Zero-point energy of ¹³³Cs⁸⁰Se from local energies

The ²Π state of ¹³³Cs⁸⁰Se, not rotating and with electron spin ignored, is modelled in cm⁻¹ on the whole line by

H = −0.3378 d²/dx² + V, V = 12420y² + 200y³ + 1100y⁴, y = 1 − e⁻ˣ < 1.

Here x = 1(r − 3.265) for a bond length r in Å, and the reduced mass 49.907 u gives the kinetic coefficient K = 0.3378. V was fitted to CCSD(T)/def2-TZVPP energies from 2.97 to 3.66 Å (rms error 0.5 cm⁻¹ about its unrounded minimum) and made to keep a single well outside that range; the rounded numbers define H.

Enclose the lowest eigenvalue E₀, and test the spectroscopic formulas for ¹³³Cs⁸⁰Se against it. All claims are about this model, not about experiment.

Bounds, including any figure marked "at least", are rounded outwards (lower ones down, upper ones up). Slacks and percentages come from the printed numbers.

Expanding, V = 12420(x² − 0.9839x³ + 0.6477x⁴ + …). Perturbation theory then gives levels Y₀₀ + ωₑ(v + ½) − ωₑxₑ(v + ½)², with ωₑ = 2√(0.3378·12420) = 129.5449883, ωₑxₑ = 0.2849280 and Dunham's constant Y₀₀ = 0.0105201.

A Morse curve D(y − η)² has levels (2v + 1)√(KD)(1 − η) − K(v + ½)². With D = 12417 and η = −2.3×10⁻⁵, V minus that curve is about −6.569×10⁻⁶ − 0.5712y + 3y² + 200y³ + 1100y⁴, which is at least −0.0089 (lowest at y = 0.024). So

E₀ ≥ √(0.3378·12417)·1.000023 − 0.3378/4 − 0.0089 ≥ 64.672.

For A = d/dx + W(y), H = K A†A + U with U = V − KW² + K(1 − y)dW/dy, so E₀ ≥ min U. A linear W repeats the Morse comparison. A term wy² in W would cancel the 200y³ at w ≈ 1.54, and keeps U bounded below for |w| < √(1100/0.3378) = 57.1. Take

W = −0.49196 + 191.79y + 1.54y²,
U ≈ 64.7049 − 0.001346y − 5.962y² + 0.4571y³ + 1099y⁴.

U has minima 64.6968 at y = −0.052 and 64.6968 at y = 0.052, so E₀ ≥ 64.696. That removes 60% of the Morse bound's slack. It is still 0.016 under the best upper bound below, 64.71172883. In an uncertified grid solution the discarded K⟨A†A⟩ accounts for under 10⁻⁵ cm⁻¹, and the rest is the mean of U above the bound.

From above, take φ = exp(−191.51x − 192e⁻ˣ). Integrating by parts, 384⟨yⁿ⁺¹⟩ = (0.98 − n)⟨yⁿ⟩ + n⟨yⁿ⁻¹⟩, so ⟨y⟩ = 0.002552, ⟨y²⟩ = 0.00260403375, ⟨y³⟩ = 6.3751×10⁻⁶ and ⟨y⁴⟩ = 2.03105×10⁻⁵. The kinetic energy is 0.3378·191.51/2, and

E₀ ≤ ⟨H⟩ ≈ 32.3460390 + 32.3420991 + 0.0012750 + 0.0223415, at most 64.711755.

The local energy Hφ/φ ≈ 64.7765 − 1.297y − 32.66y² + 200y³ + 1100y⁴ has variance σ² = 0.0086670. Also V ≥ 12400y², which puts E₁ above 193.4. Temple's inequality, E₀ ≥ ⟨H⟩ − σ²/(E₁ − ⟨H⟩), then lowers ⟨H⟩ by 0.0086670/(193.4 − 64.711755) ≈ 0.0000673, to E₀ ≥ 64.711687.

Now multiply φ by a polynomial F(y). Any positive ψ gives Barta's bound E₀ ≥ min Hψ/ψ, which is the factorization with W = −ψ′/ψ; a linear program chooses F for it. Temple's bound uses the F of lowest energy (Ritz's). Each slack is the distance below 64.71172883, relative to the anharmonic shift |E₀ − ωₑ/2| = 0.0608.

degree ≤ | Barta | slack | Temple | slack | Ritz (upper) | time
0 | 63.888 | 1350% | 64.711687 | 0.069% | 64.711755 | 200 ms
2 | 64.680 | 52% | 64.711707 | 0.036% | 64.711740 | 400 ms
4 | 64.694 | 29% | 64.71172868 | 0.00025% | 64.71172887 | 400 ms
6 | 64.71128 | 0.74% | 64.71172882 | 1.6×10⁻⁵% | 64.71172883 | 700 ms
8 | 64.7117219 | 0.011% | 64.71172882 | 1.6×10⁻⁵% | 64.71172883 | 1.9 s

Barta's certificate for degree ≤ 6 is F = 1 + 0.002194y + 0.09653y² − 0.436y³ − 2.46y⁴ − 1.75y⁵ + 3.6y⁶. Its local energy dips to 64.711308 at y = −0.098, 64.711284 at y = −0.006, 64.711283 at y = 0.079, 453 at y = 0.919 and 1331 at y = 0.998, while φ has an rms width of 0.051 in y. Sturm's theorem shows that neither F nor (H − 64.71128)(Fφ)/φ has a root with y ≤ 1.

Barta's bound passes Temple's for φ alone at degree 8. For ¹³³Cs⁸⁰Se the best enclosure is 64.71172882 ≤ E₀ ≤ 64.71172883 cm⁻¹. Hence ωₑ/2 = 64.7725 is too high by at least 0.060, ωₑ/2 − ωₑxₑ/4 = 64.7013 is too low by at least 0.010 and ωₑ/2 − ωₑxₑ/4 + Y₀₀ = 64.7117823 is too high by at least 5.3×10⁻⁵.

Gaps and ratios use the printed bounds unless stated. Intermediate decimals and uncertified values are each rounded from full precision. The final lower bound is the table's at degree 6, and the worked certificates are lower rungs.